13 + 10 + 1 unequal charges on the sphere S² with the Gaussian core exp(−3r²)

24 classical particles lie on the unit sphere in ℝ³: 13 of kind A with charge q = 1, 10 of kind B with charge q = 4 and 1 of kind C with charge q = 6. A pair at chord distance r has the energy qq′ times exp(−3r²). Enclose the lowest total energy E₀.

Bounds are rounded outwards (lower ones down, upper ones up). Unless stated otherwise, gaps come from the printed bounds, and shares of the gap are rounded so that they add up.

With t = x·y = 1 − r²/2, two unit charges have f(t) = exp(6t − 6). The zonal polynomials of S² are P₁ = t, P₂ = (3t² − 1)/2, P₃ = (5t³ − 3t)/2, P₄ = (35t⁴ − 30t² + 3)/8, … By the addition theorem, Σ_ij z_i z_j P_k(t_ij) ≥ 0 for any weights z.

First take z = q. Then any h = Σ c_k P_k ≤ f with c₁, c₂, … ≥ 0 gives E₀ ≥ [3481c₀ − 209h(1)]/2, as Σq = 59 and Σq² = 209. That is the Delsarte–Yudin problem for M = 3481/209 ≈ 16.656 equal particles. If their low multipoles vanished, a particle's partners would have Σ t^j = M⟨t^j⟩ − 1, with the uniform average ⟨t^j⟩, that is −1, 4.5518, −1, 2.3311, −1, 1.3794, … The best h of degree m touches f at the nodes t of their Gauss or Radau rule, with weights w, and proves 104.5 Σ w f. The table uses the unrounded t and w.
m | t (w) | f(t) | lower bound
1 | −0.064 (15.66) | 0.001690 | 2.7
2 | −1 (3.86), 0.242 (11.8) | 6.144×10⁻⁶, 0.01061 | 13.0
3 | −0.615 (7.61), 0.457 (8.05) | 6.203×10⁻⁵, 0.03838 | 32.3
4 | −1 (1.64), −0.368 (7.65), 0.543 (6.36) | 6.144×10⁻⁶, 0.0002720, 0.06446 | 43.0
5 | −0.817 (3.78), −0.163 (6.51), 0.588 (5.36) | 1.842×10⁻⁵, 0.0009317, 0.08452 | 47.97
6 | −1 (0.41), −0.764 (3.74), −0.136 (6.24), 0.592 (5.26) | 6.144×10⁻⁶, 2.539×10⁻⁵, 0.001094, 0.08642 | 48.27

A single h touches f at the same t for all pairs, whatever their charges. Instead give pairs of the kinds a and b their own h_ab = c_ab + Σ G_k[a, b] P_k ≤ f. If the matrices G_k are positive semidefinite, each multipole term T_k = ½ Σ_ij q_i q_j G_k[a_i, a_j] P_k(t_ij) is nonnegative, and E is a constant plus Σ_pairs qq′(f − h_ab) + Σ T_k. A certificate of degree 3, checked in interval arithmetic, is
h_AA = 0.03915 + 0.1473 P₁ + 0.1471 P₂ + 0.1187 P₃
h_AB = 0.03817 + 0.1148 P₁ + 0.1109 P₂ + 0.0731 P₃
h_AC = 0.03571 + 0.0995 P₁ + 0.0942 P₂ + 0.0563 P₃
h_BB = 0.03355 + 0.0896 P₁ + 0.0837 P₂ + 0.0465 P₃
h_BC = 0.03053 + 0.0776 P₁ + 0.0711 P₂ + 0.0362 P₃
The lone C has no pair of its own, and G_k[C, C] = 0.0673, 0.0604, 0.0283. The G_k pass an exact positivity test, with determinants 1.3×10⁻⁹, 4.1×10⁻¹¹, 3.7×10⁻⁹. The constant is qq′c_ab for each pair, less ½q² Σ_k G_k[a, a] for each particle:
E₀ ≥ 78 × 0.03915 + 520 × 0.03817 + 78 × 0.03571 + 720 × 0.03355 + 240 × 0.03053 − 6.5 × 0.4131 − 80 × 0.2198 − 18 × 0.156 = 34.09353.

Semidefinite programs give the best certificates. The middle columns are the dual optimum's nearest shell with at least 0.05 partners, as t (partners), and are uncertified.
degree | A around A | A around B | A around C | B around B | B around C | lower bound | seconds
1 | 0.016 (12) | −0.032 (13) | −0.057 (13) | −0.08 (9) | −0.105 (10) | 2.8 | 0.1
2 | 0.355 (9.78) | 0.286 (9.63) | 0.251 (8.17) | 0.218 (6.77) | 0.184 (8.14) | 13.6 | 0.2
3 | 0.605 (7.63) | 0.51 (6.15) | 0.459 (4.53) | 0.423 (4.76) | 0.376 (6.06) | 34.1 | 0.3
5 | 0.805 (6.44) | 0.638 (2.88) | 0.523 (4.09) | 0.542 (3.76) | 0.463 (4.44) | 51.71 | 0.5
8 | 0.884 (4.27) | 0.627 (2.33) | −0.133 (5.01) | 0.552 (3.67) | 0.485 (5.51) | 53.290 | 0.8
13 | 0.993 (0.58) | 0.613 (2.36) | −0.154 (4.72) | 0.556 (3.65) | 0.486 (5.51) | 53.368 | 1.3
22 | 1 (0.43) | 0.612 (2.33) | −0.135 (4.91) | 0.556 (3.66) | 0.486 (5.5) | 53.371 | 2.6

The best of 800 numerical descents (point group C1) has its nearest pairs in these ranges (up to four in a row).
pairs | t (partners) | energy of all such pairs
A around A | 0.98 to 0.47 (6.31), 0.4 to 0.33 (1.08), 0.26 to 0.11 (0.92), 0.03 to −0.04 (0.46) | 13.9819
A around B | 0.71 to 0.33 (3.5), 0.27 to 0.13 (0.8), 0.07 to −0.44 (5.6), −0.54 to −0.9 (3.1) | 15.1174
A around C | 0.62 (1), 0.45 (1), 0.12 (1), −0.22 (1) | 0.8677
B around B | 0.58 to 0.53 (3.4), −0.04 to −0.06 (0.4), −0.19 to −0.24 (2.2), −0.34 to −0.37 (0.6) | 18.7689
B around C | 0.48 to 0.46 (5), −0.34 to −0.38 (5) | 4.9985
So 53.371 ≤ E₀ ≤ 53.735. Relative to the upper bound, the gap is 10% with a single h of degree 6, and with matrices 95% at degree 1, 75% at 2, 37% at 3, 3.8% at 5, 0.83% at 8, 0.68% at 13 and 0.68% at 22.

From unrounded values, the last gap comes from f − h on AB pairs (30%), T₃ (10%), f − h on BB pairs (10%), T₆ (9%) and other terms, each no larger (41% in all). In the degree-22 certificate, the top eigenvectors of G₁, G₂, …, times the charges, weight a C 4.35, 4.08, 3.55, 2.66, 1.39, −0.28, −1.88, −2.57 times as much as an A, against the charge ratio 6.